A ring of 26 squares around 1/4 of a flux quantum

· · · A · B
C D E F G H
I J ○ K L M
N O ○ P Q ·
R S ○ T U ·
V W X Y Z ·

A flux f = 1/4 threads the hole ○, and the lettered unit squares are field-free, with Neumann walls. Bound the lowest eigenvalue λ₁ of the continuum magnetic Laplacian.

Bounds, including those on the difference between two levels, are rounded outwards (lower ones down, upper ones up). Gaps and that difference come from the printed bounds.

For an upper bound, let ψ have constant modulus, and let its phase change only across the strips from the hole to the outside: E and X of length 1; IJ, NO, PQ, RS and TU of length 2; KLM of length 3. They add like resistors, to Σ1/length = 29/6, so λ₁ ≤ (π/2)²/(26×29/6) ≤ 0.0197.

From below, split ψ into its means on the squares and a remainder, which costs at least π². That gives 1/λ₁ ≤ 1/a + 1/π², where a is the lowest level of the squares' graph Laplacian, with the phase π/2 on WX. Less 0.0107, that matrix has these Gaussian pivots:

square | neighbours | diagonal | pivot
A | F | 0.9893 | 0.989
B | H | 0.9893 | 0.989
C | D I | 1.9893 | 1.989
D | C E J | 2.9893 | 2.487
E | D F | 1.9893 | 1.587
F | A E G K | 3.9893 | 2.348
G | F H L | 2.9893 | 2.563
H | B G M | 2.9893 | 1.588
I | C J N | 2.9893 | 2.351
J | D I O | 2.9893 | 1.766
K | F L P | 2.9893 | 2.458
L | G K M Q | 3.9893 | 2.901
M | H L | 1.9893 | 0.771
N | I O R | 2.9893 | 2.391
O | J N S | 2.9893 | 1.689
P | K Q T | 2.9893 | 2.399
Q | L P U | 2.9893 | 1.638
R | N S V | 2.9893 | 2.386
S | O R W | 2.9893 | 1.647
T | P U Y | 2.9893 | 2.378
U | Q T Z | 2.9893 | 1.613
V | R W | 1.9893 | 1.376
W | S V X | 2.9893 | 1.063
X | W Y | 1.9893 | 1.049
Y | T X Z | 2.9893 | 1.398
Z | U Y | 1.9893 | 0.00095

All 26 are positive, so a > 0.0107 and λ₁ ≥ 0.0106. On Crouzeix–Raviart triangles of diameter h:

h | edges | Liu's bound | linear Ritz | gap/Ritz | time
1 | 173 | 0.0114 | 0.0138 | 17% | 20 ms
1/2 | 658 | 0.01207 | 0.01300 | 7.2% | 50 ms
1/4 | 2564 | 0.01233 | 0.01270 | 2.9% | 80 ms
1/8 | 10120 | 0.01243 | 0.01259 | 1.3% | 0.4 s

Given Liu's bound on a higher level, Lehmann–Goerisch with quartic elements encloses two.

f | graph bound | given | λ₁ | λ₂ | strips' bound
1/12 | 0.00120 | λ₃ ≥ 0.284 | 0.001410 to 0.001411 | 0.1316 to 0.1317 | π²/4524 ≤ 0.00219
1/6 | 0.00480 | λ₃ ≥ 0.296 | 0.005612 to 0.005613 | 0.1192 to 0.1193 | π²/1131 ≤ 0.00873
1/4 | 0.0106 | λ₃ ≥ 0.311 | 0.01251 to 0.01252 | 0.1028 to 0.1029 | 3π²/1508 ≤ 0.0197
1/3 | 0.0186 | λ₃ ≥ 0.325 | 0.02188 to 0.02189 | 0.08524 to 0.08525 | 4π²/1131 ≤ 0.0350
5/12 | 0.0282 | λ₃ ≥ 0.334 | 0.03305 to 0.03306 | 0.06867 to 0.06868 | 25π²/4524 ≤ 0.0546
1/2 | 0.0350 | λ₃ ≥ 0.338 | 0.04107 to 0.04108 | 0.05878 to 0.05879 | 3π²/377 ≤ 0.0786

At f = 1/2 they avoid crossing by 0.0177 to 0.0178, and the lower quartic state has these probabilities, in percent and uncertified:

   ·    ·    ·  6.4    ·  8.7
 1.7  2.3  4.1  6.2  7.4  8.2
 1.1  1.3    ○  6.4  7.0  7.8
 0.5  0.4    ○  5.8  6.2    ·
 0.1 <0.1    ○  4.5  5.1    ·
<0.1  0.1  1.2  3.2  4.3    ·